Completing the square for LiH₂⁴⁺ as a bent triatomic

Nuclei 1–3, of charges 1, 3, 1, are fixed in the xy plane with R₁₂ = 1, R₂₃ = 1 and an angle of 75° at 2, which the x axis bisects. An electron in ℝ³, at distances r₁, r₂, r₃ from them, has H = −½Δ − 1/r₁ − 3/r₂ − 1/r₃ in atomic units. We bound its ground energy E from below by an inequality that holds point by point.

Bounds are rounded outwards (lower ones down, upper ones up), and the proved floor on W also leaves a small margin. Gaps, and the percentages of them closed, come from the printed numbers.

For any real vector field F, ‖∇ψ + Fψ‖² ≥ 0 shows that E is at least the infimum of W = V + ½div F − ½|F|², V being H's potential. With unit vectors uᵢ pointing away from the nuclei, div uᵢ = 2/rᵢ. So F = u₁ + 3u₂ + u₃ cancels V exactly, but reaches |F| = 5 far away and proves only E ≥ −12.5.

The point group C₂v makes the sites within {1,3} equivalent. The distances are
site | to 1 | to 2 | to 3
1 | 0 | 1 | 1.22
2 | 1 | 0 | 1

Keep those cusps but let F = Σ fᵢuᵢ weaken with tᵢ = rᵢ/(rᵢ + 0.8). Then V + ½div F = Σ [(fᵢ − Zᵢ)/rᵢ + ½uᵢ·∇fᵢ], Zᵢ being the charges. Tuning the coefficients, and then searching among round ones nearby, gives
f₁ = 1 − t₁ − 1.5t₁² + 0.5t₁t₂ + 0.5t₁t₃,
f₂ = 3 − 3t₂ − 1.5t₂² + 3t₂(t₁+t₃),
and the others by symmetry. Far away every t is 1, so Σ fᵢ = 2×(−0.5) + 4.5 = 3.5 and W = −6.125. At some nearer points, in floating point, with W from the two rounded columns before it:
point | all tᵢ | all fᵢ | V + ½div F | ½F² | W
centroid | 0.45 0.40 0.45 | 0.43 2.65 0.43 | −3.706 | 2.663 | −6.369
midway 1–2 | 0.38 0.38 0.55 | 0.57 2.71 0.20 | −3.530 | 2.398 | −5.928
midway 1–3 | 0.43 0.50 0.43 | 0.49 2.43 0.49 | −3.529 | 2.941 | −6.470
0.8 beyond 1, seen from the centroid | 0.50 0.69 0.71 | 0.47 2.73 −0.05 | −1.343 | 4.946 | −6.289
0.8 beyond 2, seen from the centroid | 0.68 0.50 0.68 | 0.03 3.17 0.03 | −1.000 | 5.171 | −6.171
At a nucleus W stays finite, but can depend on the direction of approach: −5.48 ± 0.74 at 1 and −6.20 ± 0.37 at 2. The lowest value that a search finds is −6.990, at the distances 1.0, 0.38, 1.0 from the nuclei. Points prove nothing between them, so interval arithmetic covers space, up to symmetry, with about 10000 boxes, and proves W ≥ −7 in all of them and beyond. Hence E ≥ −7.

W is concave in the coefficients, so tuning them is a convex problem. The proved floors below come from unrounded coefficients, tuned with a penalty on their size and a margin far away to spare boxes; the last column is the optimum without those, on sample points and uncertified. If ten million boxes give no proof, the penalty is raised, and the table counts only the last try. Gaps are measured from the top of −6.5504 ≤ E ≤ −6.5412, which 17 Sturmian shells give in 2.1 s.
terms in fᵢ | coefficients | E ≥ | gap/(−E) | boxes | time | optimum
tᵢ | 2 | −10.1 | 54% | 1000 | 0.3 s | −10.0
up to tᵢ² | 4 | −7.64 | 17% | 8000 | 0.3 s | −7.62
up to tᵢ⁴ | 8 | −7.16 | 9.5% | 30000 | 0.4 s | −7.15
up to tᵢ², tᵢtⱼ | 7 | −6.96 | 6.4% | 20000 | 0.6 s | −6.92
up to tᵢ³, tᵢtⱼ | 9 | −6.79 | 3.8% | 30000 | 0.6 s | −6.77
up to tᵢ⁴, tᵢtⱼ, tᵢ²tⱼ, tᵢtⱼ² | 17 | −6.566 | 0.38% | 2000000 | 4.7 s | −6.565

From the optimum −7.62, two more powers of tᵢ close 44% of the gap, and the products tᵢtⱼ instead close 65%. Leaving out one product and its symmetric partners lowers the optimum −6.92 to −7.45 for t₁t₂ (1 apart), but widens the fourth row's optimal gap by under a fifth for t₁t₃ (1.22 apart).